Is there a gap in a qubit chain with the moves 0001 ↔ 0010 ↔ 0100 and 0110 ↔ 1010?

Each site of an infinite chain has the states |0⟩, |1⟩, and H = Σhᵢ, where hᵢ acts on 4 consecutive sites as P₁ + 3P₂ + P₃, with orthogonal projectors on
P₁: |0001⟩ − 2|0010⟩ − |0100⟩
P₂: |0110⟩ − |1010⟩
P₃: the span of |0000⟩, |0011⟩
Bound Δ, the infimum of the positive spectrum over all finite defects and domain walls between zero-energy states.

All bounds are rounded outwards (lower ones down, upper ones up).

The moves conserve the count N(1). Up to period 3, the repeating pattern on which no term acts is 1.

Upper bounds. H maps a finite defect in such patterns only to other shapes and positions of it, and any positive level among these is at least Δ. A search of hundreds of defects for low levels gave these examples:
- …111 010 111… and …111 0110 111… form a closed class, which stays in place. On it 2H = [[3,−3], [−3,3]]. Here there is 1 zero mode, and the next level is 3.
- …111 000 111…, …111 0010 111…, …111 0100 111… and …111 01100 111… form a closed class, which stays in place. On it 6H = [[7,−2,−1,0], [−2,4,2,0], [−1,2,16,−9], [0,0,−9,15]]. Here the lowest level is at most 0.4509, a root of 12x³ − 72x² + 101x − 32.
- …111 00110 111…, …111 01010 111…, …111 011010 111…, …111 010110 111…, …111 0110110 111… and …111 0111010 111… form a closed class, which stays in place. On it 2H = [[5,−3,0,0,0,0], [−3,6,−3,0,0,0], [0,−3,6,−3,0,0], [0,0,−3,6,−3,0], [0,0,0,−3,6,−3], [0,0,0,0,−3,3]]. Here the lowest level is at most 0.07549.

On 5 sites, h₁+h₂ splits the strings on which it acts into connected classes. Those with the lowest nonzero levels are:
00000: 2
00001 00010 00100 01000: [[7,−2,−1,0], [−2,5,0,−1], [−1,0,5,2], [0,−1,2,1]]/6, characteristic polynomial x(x − 1)(6x² − 12x + 5), eigenvalues 0, (6 − √6)/6, 1, (6 + √6)/6
00011 00101 01001: [[7,−2,−1], [−2,4,2], [−1,2,1]]/6, characteristic polynomial x(6x² − 12x + 5), eigenvalues 0, (6 − √6)/6, (6 + √6)/6
00110 01010: [[5,−3], [−3,3]]/2, characteristic polynomial 2x² − 8x + 3, eigenvalues (4 − √10)/2, (4 + √10)/2
00111 (and 2 more with this spectrum): 1
01100 10001 10010 10100: [[9,0,0,−9], [0,1,−2,−1], [0,−2,4,2], [−9,−1,2,10]]/6, characteristic polynomial x²(4x² − 16x + 11), eigenvalues 0 (×2), (4 − √5)/2, (4 + √5)/2

On 7 sites, h₁+h₂+h₃+h₄ has these lowest classes:
the 14 strings connected to 0000011: eigenvalues 0.346, 0.474, 0.576, 0.911, …
the 9 strings connected to 0000111: eigenvalues 0.326, 0.543, 0.670, 0.828, …
0001111 0010111 0100111: [[7,−2,−1], [−2,4,2], [−1,2,7]]/6, characteristic polynomial (x − 1)(3x² − 6x + 2), eigenvalues (3 − √3)/3, 1, (3 + √3)/3
0011011 0101011: [[5,−3], [−3,3]]/2, characteristic polynomial 2x² − 8x + 3, eigenvalues (4 − √10)/2, (4 + √10)/2
the 13 strings connected to 0101100: eigenvalues 0.00866, 0.137, 0.548, (9 − √21)/6, …
0101101 0110101 1001101 1010101: [[3,−3,0,0], [−3,6,0,−3], [0,0,5,−3], [0,−3,−3,6]]/2, characteristic polynomial 8x⁴ − 80x³ + 240x² − 216x + 27, eigenvalues 0.148, 1.32, 3.32, 5.22
0110110 0111010 1010110 1011010 1100110 1101010: [[6,−3,−3,0,0,0], [−3,3,0,0,0,0], [−3,0,6,−3,0,0], [0,0,−3,6,0,−3], [0,0,0,0,5,−3], [0,0,0,−3,−3,6]]/2, characteristic polynomial 32x⁶ − 512x⁵ + 3024x⁴ − 8064x³ + 9450x² − 3888x + 243, eigenvalues 0.0755, 0.672, 1.79, 3.22, …

Lower bounds. Let εₘ be the least nonzero level of m consecutive terms with open ends. Terms more than 3 apart commute, so their products are ≥ 0, and ‖h‖ ≤ 3. Squaring the block and adding its translates, as Knabe did, then gives Δ ≥ (mεₘ − 3² × 3)/(m − 3), which no length below makes positive. A semidefinite program also looks for a γ for which H² − γH splits into positive m-term pieces and positive distant products, so Δ ≥ γ.
m | largest matrix | εₘ ≥ | in the class of | unknowns in the program | γ | seconds
4 | 14 | 0.00866 | 0101100 | 108 | fails (≈ −2.3) | 0.06
5 | 28 | 0.00864 | 01101100 | 383 | fails (≈ −2.0) | 0.1
6 | 48 | 0.00864 | 101101100 | 1371 | fails (≈ −1.3) | 1
7 | 90 | 0.00864 | 1101101100 | – | not run | 0.07
8 | 165 | 0.00864 | 11101101100 | – | not run | 0.1
9 | 297 | 0.00864 | 011101101100 | – | not run | 0.4

So Δ ≤ 0.07549, and none of these lower bounds is positive.